The saturation field of the spin-1 XX chain with single-ion anisotropy and biquadratic exchange

Each site n ∈ ℤ has a spin Sₙ of length 1 (ħ = 1), and

H = H₀ − h Sᶻ_total, with H₀ = Σₙ [SˣₙSˣₙ₊₁ + SʸₙSʸₙ₊₁ + (Sᶻₙ)² − (Sₙ·Sₙ₊₁)²].

Bracket h_sat, the least h at which the polarized state is a ground state.

Bounds and percentage ranges are rounded outwards (lower ends down, upper ends up). Excesses come from the printed numbers.

The polarized state has ⟨H₀⟩ = 1 − 1 = 0 per site. A magnon (one spin lowered by a step) of momentum k costs h + T(k), with T(k) = −1 + 2 cos k.

With u = cos k, h + T = h + 2u − 1. This is h + 1 at k = 0 and h − 3 at k = π. Over all k, the largest root in h occurs at k = π. Below it a magnon lowers the energy, so h_sat ≥ h₁ = 3, where h + T = 2(u + 1).

N magnons that change H₀ by E prove h_sat ≥ −E/N. A site named twice is lowered twice. On Bloch sums of the magnon pairs S₁S₁, S₁S₂, S₁S₃ and S₁S₄ with momentum 0, H₀ changes by [[−4, 4, 0, 0], [4, −3, 2, 0], [0, 2, −2, 2], [0, 0, 2, −2]], with lowest level at most −7.8858, so h_sat ≥ 3.9429, above h₁. Each row below limits the span from the first magnon to the last, in sites, which cramps the larger N.

N | greatest span | states | momentum | mean span | h_sat ≥ | above h₁?
2 | 48 | 49 | 0 | 0.6 | 3.9464 | yes
3 | 24 | 324 | π | 3.7 | 3.6865 | yes
4 | 12 | 430 | 0 | 6.8 | 3.9113 | yes
5 | 8 | 378 | π | 5.8 | 3.7297 | yes
6 | 6 | 216 | 0 | 5.3 | 3.4755 | yes

The two magnons favour S₁S₁ (47%), S₁S₂ (45%) and S₁S₃ (6.9%), with the rest spread over other configurations.

From above, H is the sum of the translates of

K = Sˣ₁Sˣ₂ + Sʸ₁Sʸ₂ + (1/2) [(Sᶻ₁)² + (Sᶻ₂)²] − (S₁·S₂)² − h[(1/2) (Sᶻ₁ + Sᶻ₂)],

whose polarized state lies below all its states with 1, 2, 3 and 4 magnons beyond h ≈ 3.000, 4.8284, 1.000 and 0.000, so h_sat ≤ 4.829. Longer runs of sites, and added terms that cancel between translates, give these upper bounds:

cluster | equal shares | best terms added | excess over 3.9464 | time
S₁S₂ | 4.829 | 4.829 | 22% | 0.03 s
S₁S₂S₃ | 4.75001 | 4.266 | 8.1% | 0.04 s
S₁…S₄ | 4.630 | 4.077 | 3.3% | 0.06 s
S₁…S₅ | 4.529 | 4.00001 | 1.4% | 0.3 s

So 3.9464 ≤ h_sat ≤ 4.00001, which exceeds h₁ by 31.5 to 33.4%. The lower bound comes from the row with N = 2 and greatest span 48, and the upper from the row S₁…S₅, by separate certificates that are not printed.

With coupling g on (Sₙ·Sₙ₊₁)², and 2, 3 and 4 magnons kept within spans of only 32, 16 and 10 sites, which can understate or hide their binding:

g | h₁ | reached at | from 2 to 4 magnons | best upper bound on S₁…S₅
−0.25 | 3 | k = π | not needed | 3.0001
−0.5 | 3 | k = π | 3.0821 (N = 2) | 3.1572
−1.5 | 3 | k = π | 5.0550 (N = 2) | 5.0798
−2 | 3 | k = π | 6.2316 (N = 2) | 6.2449
−3 | 3 | k = π | 8.6563 (N = 2) | 8.6616